The mixture A₂BC in a one-dimensional trap, with contact forces

Two bosons A of mass 6, one particle B of mass 4 and one particle C of mass 3 move in ℝ, each with p²/2m + ½mx² (ħ = ω = 1). A pair at distance r has V = −δ(r) for AA, V = 4δ(r) for AB, V = −2δ(r) for AC and V = −3δ(r) for BC. E is the ground-state energy.

Bounds, including those on the pairs' levels, are rounded outwards (lower ones down, upper ones up). The gap and percentages come from the printed numbers.

The total mass is 12 + 4 + 3 = 19. Post's identity makes H − 1/2 a sum of pair terms ½wp² + ½kr² + V, with k = mm′/19 and w = (m + m′)²/(19mm′). For gδ(r) the lowest level is η√(wk), where 2Γ(¾ − η/2)/Γ(¼ − η/2) = −γ and γ = g/(w³k)^¼.
pair | number | k | w | √(wk) | γ | η | level ≥
AA | 1 | 36/19 | 4/19 | 0.63158 | −2.742414 | −3.72808 | −2.3546
AB | 2 | 24/19 | 25/114 | 0.5263 | 11.774 | 1.4076 | 0.7408
AC | 2 | 18/19 | 9/38 | 0.473684 | −5.9711239 | −17.820158 | −8.4412
BC | 1 | 12/19 | 49/228 | 0.36842 | −10.661503 | −56.83162 | −20.9380
So E ≥ 0.5 − 2.3546 + 2 × 0.7408 − 2 × 8.4412 − 20.9380 = −38.1934.

The internal kinetic energy of A₂ can be reshared, since any normalized mix of pᵢ − P/N, pⱼ − P′/N′ and two species' relative momentum is conjugate to r, with P and P′ their total momenta. A share s from N bosons of total mass M gives like pairs w = 4s/M, and n unlike pairs √w = Σ√(s(N − 1)²/Mn) + √((M + M′)²/19MM′n). A gives 0.475 (was 12/19) to AA, 0.002 (was 4/19) to AB and 0.523 (was 3/19) to AC (40 ms to optimize).
pair | w, rounded down | √(wk) | γ | η | level ≥
AA | 0.475 × 1/3 ≥ 0.15833 | 0.54772 | −3.395786 | −5.74427 | −3.1463
AB | [√(0.002 × 1/24) + √(8/57)]² ≥ 0.14727 | 0.4313 | 15.87 | 1.4307 | 0.6170
AC | [√(0.523 × 1/24) + √(25/152)]² ≥ 0.30600 | 0.53842 | −4.927302 | −12.12889 | −6.5305
BC | 49/228 ≥ 0.21491 | 0.368419 | −10.6615875 | −56.832525 | −20.9382
Now E ≥ 0.5 − 3.1463 + 2 × 0.6170 − 2 × 6.5305 − 20.9382 = −35.4115.

From above take exp(−½Σar²), with a = 29 for AA, 0.21 for AB, 26 for AC and 0.24 for BC. A pair has ⟨r²⟩ = (1/2)R and ⟨δ⟩ = 1/√(πR), where R is its resistance in a network of conductances a. Modes within A have stiffness 2 × 29 + 1 × 0.21 + 1 × 26 = 84.21. Energies are rounded up.
pair | R | (1/4)a(1/m + 1/m′) | (1/4)kR | ⟨V⟩ | all such pairs
AA | 2/84.21 ≈ 0.02375 | 2.4167 | 0.0113 | −3.6609 | −1.2329
AB | (1/2)/84.21 + 1/0.6589 ≈ 1.52362 | 0.0219 | 0.4812 | 1.8283 | 4.6628
AC | (1/2)/84.21 + 1/52.153 ≈ 0.025112 | 3.2500 | 0.0060 | −7.1205 | −7.7290
BC | 1/0.6566 ≈ 1.523 | 0.0350 | 0.2405 | −1.3715 | −1.0960
With the centre of mass, E ≤ −4.8951.

So −35.4115 ≤ E ≤ −4.8951. The gap 30.5164 is 133% of the trial state's Σ|⟨V⟩| = 22.9, and resharing closed 8% of Post's. Gaussians of the unrounded widths overshoot the reshared levels by totals of 1.1633 for AA, 3.4333 for AB, 4.9247 for AC and 19.8425 for BC, leaving 1.1526 for the trial state's extra kinetic energy and rounding. Attraction wins, as E is below the free 2. Without the trap this state has internal energy −6.621 or less, so some of the atoms bind by themselves.

Changing only AB gives:
V for AB | A's share to AB | Post | reshared | upper
−4δ(r) | 0.66 | −112.634 | −99.553 | −61.469
2δ(r) | 0.002 | −38.282 | −35.468 | −7.099
8δ(r) | 0.002 | −38.146 | −35.382 | −1.814